Temple's bound with a proved gap for a C₈H₈ hydrocarbon with one triangle in the Hubbard model

The molecule is C₈H₈, with the SMILES C=CC=CC=C1C=C1. Its eight carbons, numbered in that order, have one π orbital each, and the eight bonds are 1–2–…–8 and 6–8. The Hamiltonian is H = −t Σ hᵢⱼ + U Σ nᵢ↑nᵢ↓, where hᵢⱼ = Σσ (c†ᵢσ cⱼσ + h.c.) hops along a bond. Here t = 1 and U = 0.5, so energies are in units of t.

With eight π electrons and total spin 1, this finite lattice model has 2,352 multiplets, with energies E₀ ≤ E₁ ≤ …. We bound E₀ from both sides, using only products of the Hamiltonian with vectors.

Bounds are rounded outwards: lower ones (including Temple's ρ) down, and upper ones (the mean energies) up. Differences and percentages come from the printed numbers.

Temple's inequality says that a state with mean energy m and variance σ² gives E₀ ≥ m − σ²/(ρ − m), provided that m < ρ ≤ E₁. It follows from ⟨(H − E₀)(H − ρ)⟩ ≥ 0. A Ritz value for E₁ is an upper bound, so it can't serve as ρ. But the repulsion is positive, so no level Eⱼ falls as U grows, and at U = 0 all are known. The Hückel levels are −2.2350, −1.6881, −1, −0.1326, 0.7387, 1, 1.4460 and 1.8711. Listing their occupations from the lowest up, the free triplets begin:

level | occupations | energy
E₀ | 22211 | −9.2401
E₁ | 222101 | −8.9788
E₂ | 2221001 | −8.5328
E₃ | 22121 | −8.3727
E₄ | 221201 | −8.1114
E₅ | 22210001 | −8.1077
E₆ | 222011 | −8.1075
E₇ | 21221 | −7.6846

The free E₁ gives ρ = −8.979, but at U = 0.5 the best trial state has m = −8.3242149, which is above it. So start from E₇ ≥ −7.685 and raise U in steps, with the start and the steps planned from the numerical low spectrum up to the final U. Eⱼ ≥ x means that at most j levels lie below x, so finding i of them in a window under x leaves at most j − i below the window, there and at all larger U. Residuals verify each value to 10⁻⁴ (0.01 s in all, without the planning).

U | known | eigenvalues found below that | conclusion
0.2 | E₇ ≥ −7.685 | −7.7228, −7.7339, −7.7593 | E₄ ≥ −7.760
0.3 | E₄ ≥ −7.760 | −7.8185 | E₃ ≥ −7.819
0.35 | E₃ ≥ −7.819 | −7.8897 | E₂ ≥ −7.890
0.5 | E₂ ≥ −7.890 | −8.1013 | E₁ ≥ −8.102

So ρ = −8.102 is valid at U = 0.5, whereas such a chain from E₃ or E₄ is estimated to end near −8.44 or −8.27. The trial states are Lanczos vectors grown from the free ground triplet, which has Σ⟨nᵢ↑nᵢ↓⟩ = 0.2661 + 0.3085 + 0.2202 + 0.3502 + 0.2556 + 0.2088 + 2×0.1416 = 1.8926, and so m ≈ −9.2401 + 0.5×1.8926. The tridiagonal matrix begins with −8.29, −2.98, −3.34, −1.45, −0.02 on its diagonal and 0.37, 1.68, 2.48, 4.10 beside it. Lehmann's bound is Temple's for the vector of the same Krylov space that makes it highest. Widths are shares of the 0.0303 that m gains in all.

Lanczos steps | m ≥ E₀ | σ² | ρ − m | Temple | width | Lehmann | width
0 | −8.2939 | 0.137 | 0.1919 | −9.01 | 2363% | −9.01 | 2363%
1 | −8.3195 | 0.0135 | 0.2175 | −8.382 | 206% | −8.376 | 186%
2 | −8.3225 | 0.00414 | 0.2205 | −8.342 | 64% | −8.337 | 48%
3 | −8.3233 | 0.00231 | 0.2213 | −8.334 | 35% | −8.3292 | 19%
4 | −8.32377 | 0.00115 | 0.22177 | −8.3290 | 17% | −8.3265 | 9.0%
6 | −8.32413 | 0.000371 | 0.22213 | −8.3259 | 5.8% | −8.32488 | 2.5%
8 | −8.32420 | 0.000040 | 0.22220 | −8.32439 | 0.63% | −8.32433 | 0.43%
10 | −8.3242149 | 0.0000046 | 0.2222149 | −8.324236 | 0.070% | −8.324229 | 0.047%

Taking E₀ ≈ −8.3242149, after one step the upper bound is off by 0.0047 and Temple's by 0.058. The inequality allows the admixed states to sit at ρ, 0.222 above E₀, while their typical excitation energy σ²/(m − E₀) is 0.0135/0.0047 ≈ 2.9. Temple's last bound is −8.324236, and Lehmann's best gives −8.324229 ≤ E₀ ≤ −8.3242149. This triplet is nondegenerate, with the next at least 0.2222149 higher.